Closed-form bounds for a C₂₄H₁₈ hydrocarbon with four hexagons in the Hubbard model

The molecule is C₂₄H₁₈, with the SMILES C=Cc1cc(C=Cc2ccccc2)cc2c1ccc1ccccc12. Its 24 carbons, numbered in that order, have one π orbital each, and the 27 bonds are 1–2–…–13, 14–15–…–24, 3–16, 5–14, 8–13, 15–24 and 19–24. The Hamiltonian is H = −t Σ hᵢⱼ + U Σ nᵢ↑nᵢ↓, where hᵢⱼ = Σσ (c†ᵢσ cⱼσ + h.c.) hops along a bond. Here t = 1 and U = 8, so energies are in units of t.

We bracket E₀, the lowest energy of this finite lattice model with 24 π electrons, from the bond graph and its spectrum. Working figures are rounded, while bounds come from interval arithmetic.

Bounds are rounded outwards (lower ones down, upper ones up), and working figures to the nearest. Gaps and percentages come from the printed bounds, and a percentage after “at least” is rounded down.

The graph is bipartite, with the 12 atoms 1, 3, 5, 7, 9, 11, 13, 15, 17, 19, 21 and 23 on one sublattice and 12 on the other, so by Lieb's theorem the ground state has spin 0. Its adjacency matrix A has no zero eigenvalues, and the eigenvalues are ±x, where y = x² solves y¹² − 27y¹¹ + 314y¹⁰ − … + 100 = 0. So x = 2.48509, 2.17218, 2.06225, 1.71503, 1.49873, 1.41421, 1.22945, 1 (twice), 0.76948, 0.62003 and 0.42129. Dropping the repulsion gives E₀ ≥ −2Σx ≥ −32.776.

At half filling the repulsion equals 4Σ(nᵢ − 1)². Give each atom all of its repulsion and half of each hop. Its d neighbours act as one orbital with hopping √d/2, so that star's lowest energy is 2 − √(4 + d). With one of degree 1, 16 of degree 2 and seven of degree 3, E₀ ≥ −0.2361 − 16×0.4495 − 7×0.6458 = −11.9487.

Langer and Mattis's bound splits H − 48 by spin, into two copies of Tσ + 2Σsᵢ(nᵢσ − ½), where Tσ is one spin's hopping and sᵢ = 2nᵢ,−σ − 1 = ±1 is conserved. With s the diagonal matrix of those signs, each is at least −½tr√(A² + 4 − 2(As + sA)). Changing sign on one sublattice reverses only the last term, so by concavity it can be dropped:
E₀ ≥ 48 − tr√(A² + 4) ≈ 48 − 2(3.1899 + 2.9527 + 2.8728 + 2.6346 + 2.4992 + 2.4495 + 2.3477 + 2×2.2361 + 2.1429 + 2.0939 + 2.0439) = −11.3986, and the certified bound is E₀ ≥ −11.399.

For upper bounds, let the two spins fill the negative levels of −A with opposite staggered potentials ±Δ. At Δ = 3.7, with ω = √(x² + Δ²), each eigenvalue ±x contributes −x²/ω to the hopping energy and Δ/ω to the total staggered moment.

x | eigenvalues | ω | x²/ω | Δ/ω
2.48509 | 2 | 4.45709 | 1.38558 | 0.83014
2.17218 | 2 | 4.29050 | 1.09972 | 0.86237
2.06225 | 2 | 4.23590 | 1.00401 | 0.87349
1.71503 | 2 | 4.07815 | 0.72124 | 0.90727
1.49873 | 2 | 3.99202 | 0.56267 | 0.92685
1.41421 | 2 | 3.96106 | 0.50491 | 0.93409
1.22945 | 2 | 3.89892 | 0.38768 | 0.94898
1.00000 | 4 | 3.83275 | 0.26091 | 0.96536
0.76948 | 2 | 3.77917 | 0.15667 | 0.97905
0.62003 | 2 | 3.75159 | 0.10247 | 0.98625
0.42129 | 2 | 3.72391 | 0.04766 | 0.99358

The hopping energy is −12.98886, and the moment per atom is m = 0.931066. Each atom's double occupancy is (1 − mᵢ²)/4, and uneven moments only lower the total, so this spin-density wave's repulsion is at most 48(1 − m²) ≈ 6.38957, and E₀ ≤ −6.599. A self-consistent unrestricted determinant reaches −6.609, with |n↑ − n↓| = 0.97 (1), 0.94 (2, 4, 6, 7, 9, 10, 11, 12, 13, 14, 17, 18, 20, 21, 22, 23) and 0.91 (3, 5, 8, 15, 16, 19, 24) on the atoms in brackets.

A product of singlets puts the six-electron ground state on the hexagons {3, 4, 5, 14, 15, 16}, {8, 9, 10, 11, 12, 13} and {19, 20, 21, 22, 23, 24} (at most −2.0481 each) and the two-electron one on 1–2, 6–7 and 17–18 (4 − √20 = −0.4721 each). The other six bonds average to zero, so E₀ ≤ −7.560.

With the product of singlets, −11.399 ≤ E₀ ≤ −7.560, a gap of 51% of that state's binding energy from separate atoms. A matrix-product state of bond dimension 200 reaches −8.627, so at least 27% of that gap is on the upper side. Redoing the closed-form constructions at other U, with Δ retuned (to 0, the free determinant, for U ≤ 2), gives:

U | E₀ ≥ | ≤ spin-density wave | ≤ product of singlets | gap to the best of these
0.5 | −29.953 | −29.775 | −27.122 | 0.60%
1 | −27.468 | −26.775 | −24.487 | 2.6%
2 | −23.368 | −20.775 | −19.936 | 12%
4 | −17.636 | −12.430 | −13.491 | 31%
16 | −6.404 | −3.355 | −3.919 | 63%